Free energy of the Ising model with couplings of both signs on the bilayer triangular lattice with two types of bond

The infinite bilayer triangular lattice has sites A and B in each cell (x,y). With a bare letter meaning cell 0, the bonds of type 1 are the translates of A–A(1,0), A–A(0,1), A–A(1,−1) and A–B; those of type 2 are the translates of B–B(1,0), B–B(0,1) and B–B(1,−1). Each site has a spin + or −, and δᵢⱼ is 1 for equal spins and 0 otherwise. The Boltzmann weight has a factor (8/7)^δᵢⱼ for each bond of type 1 and (5/6)^δᵢⱼ for each bond of type 2. Up to a shift of the energy's zero, that is H = −ΣJσᵢσⱼ with βJ₁ = 0.067 and βJ₂ = −0.091. Z sums these weights on a box of N sites with free boundaries. Bound p = lim (ln Z)/N, which is −βf per site.

Bounds are rounded outwards (lower ones down, upper ones up). Gaps and percentages come from the printed numbers, unless stated otherwise.

The best product state found is uniform. By Gibbs–Bogoliubov, p is at least any state's entropy plus its mean log weight, here ln 2 + ln(8/7) + (3/4) ln(5/6), so p ≥ 0.6899.

Order the sites by y, then x, then letter, and write the weight as a product of one factor W per site, which depends on that site and on a few earlier ones, its shield. Summing over the last site turns its W into a number R(shield), and so on backwards, so each site multiplies Z by between min R and max R. Moving a positive factor from some sites in one W to their translates in another leaves p unchanged, and can make R more even. Each site is numbered 0, and its shield 1, 2, … is the first k of its list, but always includes those before the semicolon, with which it interacts.
A: A(−1,0), A(1,−1), A(0,−1); B(−1,0), B(1,−1), B(0,−1), A(2,−1), B(2,−1), A(3,−1), A(−2,0), B(3,−1), B(−2,0)
B: A, B(−1,0), B(1,−1), B(0,−1); B(2,−1), B(3,−1), B(−2,0), A(−1,0), A(2,−1), A(1,−1), B(4,−1), B(−3,0)
Shield states are listed up to reversing all spins.

With nothing moved, only the sites that interact with site 0 matter.
A: W = (8/7)^(δ₀₁ + δ₀₂ + δ₀₃), so R(+++) = 512/343 + 1 = 855/343, R(++−) = R(+−+) = R(+−−) = 64/49 + 8/7 = 120/49.
B: W = (8/7)^δ₀₁ · (5/6)^(δ₀₂ + δ₀₃ + δ₀₄), so R(++++) = 0.661 + 1 = 1.661, R(+++−) = R(++−+) = R(+−++) = 0.794 + 0.833 = 1.627, R(++−−) = R(+−+−) = R(+−−+) = 0.9524 + 0.6944 ≈ 1.647, R(+−−−) = 1.143 + 0.579 = 1.722.
Hence, rounding outwards, 120/49 × 1.626 ≤ e^(2p) ≤ 855/343 × 1.722, and 0.690 ≤ p ≤ 0.729.

At k = 3, move factors from 1,3 of A to 0,2 of A; 2,3 of A to 0,1 of A; 2,4 of B to 0,3 of B and 3,4 of B to 0,2 of B.
A: W = (8/7)^(δ₀₁ + δ₀₂ + δ₀₃) · (99/98)^(δ₀₁ + δ₀₂ − δ₁₃ − δ₂₃), so R(+++) = 1.493 + 0.980 = 2.473, R(++−) = 1.333 + 1.143 = 2.476, R(+−+) = R(+−−) = 1.306 + 1.143 = 2.449.
B: W = (8/7)^δ₀₁ · (5/6)^(δ₀₂ + δ₀₃ + δ₀₄) · (48/47)^(δ₀₂ + δ₀₃ − δ₂₄ − δ₃₄), so R(++++) = 0.661 + 0.959 = 1.620, R(+++−) = 0.828 + 0.833 = 1.661, R(++−+) = R(+−++) = 0.794 + 0.833 = 1.627, R(++−−) = R(+−+−) = 0.9524 + 0.6944 ≈ 1.647, R(+−−+) = 0.9524 + 0.7243 ≈ 1.677, R(+−−−) = 1.0957 + 0.5787 ≈ 1.674.
Hence, rounding outwards, 2.448 × 1.620 ≤ e^(2p) ≤ 2.476 × 1.677, and 0.688 ≤ p ≤ 0.712.

At k = 6, move factors from 1,2 of B to 0,4 of A; 1,3 of B to 0,5 of A; 1,4 of B to 0,6 of A; 2,3 of B to 0,5 of B; 2,4 of B to 0,3 of B and 3,4 of B to 0,2 of B.
A: W = (8/7)^(δ₀₁ + δ₀₂ + δ₀₃) · (89/90)^(δ₀₄ + δ₀₅) · (88/89)^δ₀₆. The 32 sums run from R(++−+++) = 1.263 + 1.143 = 2.406 to R(+++−−−) = 1.493 + 0.967 = 2.460.
B: W = (8/7)^δ₀₁ · (5/6)^(δ₀₂ + δ₀₃ + δ₀₄) · (90/89)^(δ₁₂ + δ₁₃) · (89/88)^δ₁₄ · (83/82)^(δ₀₅ − δ₂₃) · (63/62)^(δ₀₂ + δ₀₃ − δ₂₄ − δ₃₄). The 32 sums run from R(+−−−−+) = 1.0935 + 0.5787 ≈ 1.672 to R(+++−−+) = 0.828 + 0.852 = 1.680.
Hence, rounding outwards, 2.405 × 1.672 ≤ e^(2p) ≤ 2.460 × 1.681, and 0.695 ≤ p ≤ 0.710.

Next, arbitrary moved factors are optimized for each side separately, the lower one by a local search. The upper bound is then the Markov entropy decomposition, which replaces the entropy per site by that of a site given its shield. Gaps are relative to Δ = p − 0.6899, the gain over uniformly random states, which is 0.0103 at the midpoint of the best bounds.
k | shield states | p ≥ | p ≤ | gap/Δ | time
3 | 12 | 0.691 | 0.712 | 204% | 0.09 s
4 | 16 | 0.691 | 0.709 | 175% | 0.04 s
5 | 32 | 0.694 | 0.706 | 117% | 0.05 s
6 | 64 | 0.6973 | 0.7033 | 58% | 0.07 s
8 | 256 | 0.69979 | 0.70070 | 8.8% | 0.2 s
10 | 1,024 | 0.700194 | 0.700293 | 0.96% | 0.7 s
12 | 4,096 | 0.700225 | 0.700261 | 0.35% | 9 s

Adding B(0,−1) for A and B(3,−1) for B at k = 6 divides the gap by 2.0, while adding B(−1,0) for A at k = 4 removes 14% of it. The Bethe approximation, 0.70062, lies 3.5% of Δ above the best upper bound. At k = 8, the upper bound is 0.729 with nothing moved, no better with one-site factors, 0.70074 with pairs, no better with triples and 0.70070 with four-site factors, as with all factors. Leaving one site that doesn't interact with site 0 out of a k = 8 shield raises the unrounded upper bound by these shares of Δ: for A, B(−1,0) 19%, B(1,−1) 22%, B(0,−1) 24%, A(2,−1) 21%, B(2,−1) 0.14%; for B, B(2,−1) 29%, B(3,−1) 1.7%, B(−2,0) 2.1%, A(−1,0) 0.74%.

The local distribution that attains the k = 12 upper bound has, uncertified, ⟨δᵢⱼ⟩ = 0.537 on type 1 and ⟨δᵢⱼ⟩ = 0.462 on type 2, against 0.500 and 0.500 in the product state. With the weight (5/6)^(δᵢⱼ) changed to w^(δᵢⱼ), w = 250/303 gives p ≤ 0.693385 and w = 101/120 gives p ≤ 0.707164. As p is convex in ln w, with slope (3/2)⟨δᵢⱼ⟩ on type 2, chords to p ≥ 0.700225 prove 0.4582 ≤ ⟨δᵢⱼ⟩ ≤ 0.4650, averaged over bonds of type 2.